Moment hierarchy for the spin-1 Heisenberg model on the ruby lattice, J = (0.3, 1)

Spins 1 sit on the infinite ruby lattice (3.4.6.4). Its 2D cell has six sites (A1 to A6), and A4(0,1) is A4 shifted by (0,1) cells. Each cell's twelve bonds form two symmetry classes:
class 1, J₁ = 0.3: A1–A3, A1–A6, A2–A4, A2–A5, A3–A6, A4–A5 (making triangles)
class 2, J₂ = 1: A1–A2, A1–A4(0,1), A2–A3(−1,0), A3–A5(0,1), A4–A6(−1,0), A5–A6 (making hexagons)
H = Σ J Sᵢ·Sⱼ counts each bond once, with ħ = 1. Bound the ground-state energy per site, e.

Bounds and proved ranges are rounded outwards (lower ends down, upper ends up), and a tiny safety margin can shift even round values. Gaps and percentages come from the printed numbers.

Let c₁, c₂ be the means of ⟨S·S⟩ over each class. Then e = 0.3 c₁ + c₂. Squares give a first bound. Their four-spin terms cancel by S×S = iS, and an unbonded pair is given its extreme S·S.
Let S be A1's spin, and L₁ the sum over A3, A6 and L₂ the sum over A2, A4(0,1). For U = −3.2 S − 0.3 L₁ − L₂ + iS×(0.2 L₁ + L₂) and V = 3.2 + S·(0.2 L₁ + L₂),
  0 ≤ U†·U + V² = 30.72 + 4.32 S·L₁ + 16.2 S·L₂ + 0.17 L₁² + 1.4 L₁·L₂ + 3L₂².
On average S·L₁ = 2c₁, S·L₂ = 2c₂, L₁² = 4 + 2c₁, L₁·L₂ ≤ 4 and L₂² ≤ 6, so 8.98 c₁ + 32.4 c₂ ≥ −55.
Multiplying by 0.03086 gives e ≥ −1.6973 + R, with the remainder R = 0.02288 c₁ + 0.00014 c₂ (rounded away from zero). Since c₁ ≥ −2 and c₂ ≥ −2, R ≥ −0.04604. So e ≥ −1.7434.

Any state bounds e from above. These repeat a unit along the given cell vectors, perhaps with commuting or disjoint gates on top, so that interval arithmetic can evaluate them on the infinite lattice.
optimized unit | repeated by | e ≤
18 unentangled spins | (1,1) (1,−2) | −1.15 + 10⁻⁶
18 spins with 36 commuting gates exp(−iθSᶻSᶻ), one a bond, in local axes | (1,1) (1,−2) | −1.4029
three 6-site clusters | (1,1) (1,−2) | −1.4601
three 6-site clusters joined by six 3-site gates | (1,1) (1,−2) | −1.4755

The matrix ⟨P†Q⟩ over any list of operators is positive semidefinite in every state. A ground state averaged over symmetries keeps its energy, so entries can be equated under translations and 12 point operations, and many vanish or coincide by spin symmetries and time reversal. Optimizing over the remaining entries, or moments, is a semidefinite program, whose dual certificate is verified in interval arithmetic. The list is centred on A1, with 1 included, and reach is the sum of an operator's sites' distances from the centre, in bonds. For example, with A1, A3, A2 as sites 0 to 2, the matrix's real part, summed over components, includes
P \ Q | S₀ | S₁ | S₂ | iS₀×S₁ | iS₀×S₂
S₀ | 2 | c₁ | c₂ | −c₁ | −c₂
S₁ | c₁ | 2 | ⟨S₁·S₂⟩ | c₁ | 0
S₂ | c₂ | ⟨S₁·S₂⟩ | 2 | 0 | c₂
iS₀×S₁ | −c₁ | c₁ | 0 | 4 − c₁ − ⟨(S₀·S₁)²⟩ | 2⟨S₁·S₂⟩ − Re⟨(S₀·S₁)(S₀·S₂)⟩
iS₀×S₂ | −c₂ | 0 | c₂ | 2⟨S₁·S₂⟩ − Re⟨(S₀·S₁)(S₀·S₂)⟩ | 4 − c₂ − ⟨(S₀·S₂)²⟩

rung | operators added (how many) | moments | e ≥ | relative gap to −1.4755 | uncertified c₁, c₂ | seconds
1 | Sᵢ to reach 1 (5) | 5 | −2.3001 | 56% | −1.00, −2.00 | <0.1
2 | Sᵢ to reach 5 (61) | 73 | −2.3001 | 56% | −1.00, −2.00 | <0.1
3 | Sᵢ·Sⱼ on bonds to reach 5 (34) | 144 | −2.3001 | 56% | −1.00, −2.00 | 0.1
4 | Sᵢ×Sⱼ on bonds to reach 6 (38) | 289 | −1.5531 | 5.3% | −0.47, −1.41 | 0.3
5 | rank-2 SᵢSⱼ on bonds to reach 5 (34) | 289 | −1.5531 | 5.3% | −0.47, −1.41 | 0.3
6 | products of spins two steps apart to reach 3 (57) | 686 | −1.5380 | 4.2% | −0.45, −1.40 | 1
7 | three-spin products to reach 3 (64) | 1388 | −1.5321 | 3.8% | −0.44, −1.40 | 3
8 | Sᵢ to reach 8 (145); Sᵢ·Sⱼ on bonds to reach 13 (192); Sᵢ×Sⱼ on bonds to reach 12 (148); rank-2 SᵢSⱼ on bonds to reach 12 (148); products of spins two steps apart to reach 7 (306); three-spin products to reach 5 (136) | 6973 | −1.5223 | 3.2% | −0.43, −1.39 | 170
Rank 2 is the symmetric traceless part of the tensor product, and pairs two steps apart get all three products. Three-spin products live on connected triples, as Sᵢ(Sⱼ·Sₖ) and Sᵢ·(Sⱼ×Sₖ). The levels of a two-arm star require 2c₂ ≥ −3, but rungs 1, 2 and 3 have −4.00, −4.00 and −4.00. Rung 4 has −2.82.

Starting from rung 7's −1.5321, each group of operators is either dropped or extended by one shell, and the extensions' gains were used to choose rung 8:
operators | e ≥ if dropped | next reach (how many) | moments | e ≥ if extended
Sᵢ | −1.5581 | 6 (85) | 1637 | −1.5311
Sᵢ·Sⱼ on bonds | −1.5380 | 6 (38) | 1411 | −1.5320
Sᵢ×Sⱼ on bonds | −1.5642 | 7 (62) | 1598 | −1.5291
rank-2 SᵢSⱼ on bonds | −1.5321 | 6 (38) | 1411 | −1.5321
products of spins two steps apart | −1.5368 | 4 (126) | 1855 | −1.5296
three-spin products | −1.5380 | 4 (88) | 1629 | −1.5318
Dropping Sᵢ×Sⱼ on bonds costs most, 0.0321 or 57% of that rung's gap. Of the extensions that were run, that of Sᵢ×Sⱼ on bonds gains most, 0.003 or 5.3% of that rung's gap.

Rung 8 raises the −1.7434 worked out above to −1.5223, with a separate certificate that isn't printed. So −1.5223 ≤ e ≤ −1.4755, which is 0.3255 to 0.3723 below the unentangled state's −1.15. Diagonalizing 12 sites with periods (1,0) (1,−2) gives an uncertified −1.4687, which the upper bound rules out for the infinite lattice. Minimizing and maximizing a mean under rung 7 and e ≤ −1.4755 bounds it too.
symmetry-averaged mean | rung 8, uncertified | best trial state | proved range
c₁ | −0.427 | −0.346 | −0.651 to −0.123
c₂ | −1.394 | −1.372 | −1.439 to −1.280
S·S on A1–A5 (2 steps) | 0.383 | not run | 0.091 to 0.574
S·S on A1–A4 (2 steps) | 0.324 | not run | 0.010 to 0.496
S·S on A1–A5(1,0) (3 steps) | −0.515 | not run | −1.124 to 0.625
S·S on A1–A5(−1,1) (3 steps) | −0.835 | not run | −1.212 to −0.373
S·S on A1–A2(1,−1) (4 steps) | 0.308 | not run | not run

At other values of J₁, rung 7 and a state with commuting gates, its repeating unit and angles chosen afresh for each row, give these bounds, beside the rung's uncertified means:
J₁ | e ≥ | e ≤ | relative gap | c₁ | c₂ | S·S on A1–A5
−0.3 | −1.5931 | −1.5164 | 5.1% | 0.75 | −1.37 | −0.78
−0.1 | −1.4661 | −1.3551 | 8.2% | 0.45 | −1.42 | −0.46
0.1 | −1.4576 | −1.3176 | 11% | −0.28 | −1.43 | 0.26
0.5 | −1.6307 | −1.4977 | 8.9% | −0.53 | −1.36 | 0.45
0.7 | −1.7437 | −1.6004 | 9.0% | −0.59 | −1.33 | 0.48
1.1 | −1.9966 | −1.8249 | 9.4% | −0.67 | −1.26 | 0.50